Four estimates tested against bounds for the Bose–Hubbard model on a tree of seven sites

The bonds ⟨ij⟩ are 1–2, 2–3, 3–4, 3–5, 4–6, 5–7. N bosons have H = −Σ t(bᵢ†bⱼ + bⱼ†bᵢ) + Σ U nᵢ(nᵢ − 1)/2. On which side of the lowest eigenvalue E₀ do the usual estimates from three moments of a state φ fall?
  (a) N = 2; t = 1 on 1–2, 4–6, 5–7 and 2 elsewhere; U = 3; φ is built from a configuration of lowest energy
  (b) N = 2; t = 1; U = 12; φ is built from a configuration of lowest energy

Bounds are rounded outwards (lower ones down, upper ones up), while estimates and Ritz values are rounded to the nearest. Percentages come from the rounded numbers as printed.

(a) Use the symmetric wavefunction ψ of the N positions, labelled by the sites' occupations. A hop from a site with n bosons then carries a factor n. No off-diagonal element is positive, so by Perron–Frobenius some ground state is nonnegative and has every symmetry. Up to the site permutations (1 6 7)(2 4 5) and (1 6)(2 4), the amplitudes (with their weights) are ψ₁ on 2000000 (3), ψ₂ on 1100000 (6), ψ₃ on 1010000 (6), ψ₄ on 1001000 (12), ψ₅ on 1000010 (6), ψ₆ on 0200000 (3), ψ₇ on 0110000 (6), ψ₈ on 0101000 (6), ψ₉ on 0020000 (1). The weight w counts the configurations that share an amplitude, times N!/Π nᵢ!. H is symmetric for the squared norm Σ wψ², and ⟨H⟩ = Σ wψ(Hψ)/Σ wψ². On the amplitudes, H acts as
  (Hψ)₁ = 3ψ₁ − 2ψ₂
  (Hψ)₂ = −ψ₁ − 2ψ₃ − ψ₆
  (Hψ)₃ = −2ψ₂ − 4ψ₄ − ψ₇
  (Hψ)₄ = −2ψ₃ − ψ₅ − ψ₈
  (Hψ)₅ = −2ψ₄
  (Hψ)₆ = −2ψ₂ + 3ψ₆ − 4ψ₇
  (Hψ)₇ = −ψ₃ − 2ψ₆ − 4ψ₈ − 2ψ₉
  (Hψ)₈ = −2ψ₄ − 4ψ₇
  (Hψ)₉ = −12ψ₇ + 3ψ₉

φ = (0, 1, 0, 0, 0, 0, 0, 0, 0) has Hφ = (−2, 0, −2, 0, 0, −2, 0, 0, 0) and H²φ = (−6, 8, 0, 4, 0, −6, 6, 0, 0). Its means of H, H² and H³ are 0/6, 48/6, 72/6, so its energy is η = 0, with variance σ² = 8 and third central moment κ = 12. In the span of φ and Hφ, the Ritz values are η + y ± √(y² + σ²) with y = κ/(2σ²), here 3/4 ± √(9/16 + 8) ≈ −2.176, 3.676, and φ's squared overlap with the lower state is p = [1 + y/√(y² + σ²)]/2 ≈ 0.628.

For any positive ψ, the lowest level is a weighted average of the entry-by-entry ratios Hψ/ψ, as the overlap of ψ with that nonnegative ground state shows. So the least ratio is a lower bound (Barta), while ⟨H⟩ is an upper bound. ψ = (2, 9, 17, 11, 4, 22, 47, 32, 59) gives Hψ = (−12, −58, −109, −70, −22, −140, −307, −210, −387), with ratios of about −6, −6.44, −6.41, −6.36, −5.5, −6.36, −6.53, −6.56, −6.56. The least gives E₀ ≥ −105/16 = −6.5625, and ⟨H⟩ = (−72 − 3132 − 11118 − 9240 − 528 − 9240 − 86574 − 40320 − 22833)/(12 + 486 + 1734 + 1452 + 96 + 1452 + 13254 + 6144 + 3481) ≤ −6.5119.

Hence −6.5625 ≤ E₀ ≤ −6.5119, a gap of 0.78% of the trial energy's depth below the best unsymmetrized configuration (at 0). Numerically (uncertified) E₀ ≈ −6.5136, so the lower bound has 97% of the slack.

Set against that enclosure, the estimates from φ (with the Ritz values and p unrounded) are
  Weinstein, η − σ: −2.828, above E₀
  Temple, η − σ²/(β − η) with the upper Ritz value for β: −2.176, above E₀
  Davidson, which multiplies the lower Ritz value's gain on η by 2 − p: −2.985, above E₀
  connected moments, η − σ⁴/κ: −5.333, above E₀
Temple's formula has returned the lower Ritz value, an upper bound: it needs a β that is at most the second level. Weinstein's interval η ± σ always holds some level, but here not the lowest.

(b) Now
  (Hψ)₁ = 12ψ₁ − 2ψ₂
  (Hψ)₂ = −ψ₁ − ψ₃ − ψ₆
  (Hψ)₃ = −ψ₂ − 2ψ₄ − ψ₇
  (Hψ)₄ = −ψ₃ − ψ₅ − ψ₈
  (Hψ)₅ = −2ψ₄
  (Hψ)₆ = −2ψ₂ + 12ψ₆ − 2ψ₇
  (Hψ)₇ = −ψ₃ − ψ₆ − 2ψ₈ − ψ₉
  (Hψ)₈ = −2ψ₄ − 2ψ₇
  (Hψ)₉ = −6ψ₇ + 12ψ₉

φ = (0, 1, 0, 0, 0, 0, 0, 0, 0) has Hφ = (−2, 0, −1, 0, 0, −2, 0, 0, 0) and H²φ = (−24, 5, 0, 1, 0, −24, 3, 0, 0). Its means of H, H² and H³ are 0/6, 30/6, 288/6, so η = 0, with σ² = 5 and κ = 48. The Ritz values are 24/5 ± √(576/25 + 5) ≈ −0.495, 10.095, and p ≈ 0.953.

ψ = (3, 18, 46, 38, 23, 11, 59, 58, 24) gives Hψ = (0, −60, −153, −127, −76, −22, −197, −194, −66), with ratios of about 0, −3.33, −3.33, −3.34, −3.30, −2, −3.34, −3.34, −2.75. The least gives E₀ ≥ −97/29 ≥ −3.3449, and ⟨H⟩ = (−6480 − 42228 − 57912 − 10488 − 726 − 69738 − 67512 − 1584)/(27 + 1944 + 12696 + 17328 + 3174 + 363 + 20886 + 20184 + 576) ≤ −3.3256.

Hence −3.3449 ≤ E₀ ≤ −3.3256, a gap of 0.58% of the trial energy's depth below the best unsymmetrized configuration (at 0). Numerically E₀ ≈ −3.3267, so the lower bound has 94% of the slack.

Set against that enclosure, the estimates from φ (with the Ritz values and p unrounded) are
  Weinstein: −2.236, above E₀
  Temple: −0.495, above E₀
  Davidson: −0.518, above E₀
  connected moments: −0.521, above E₀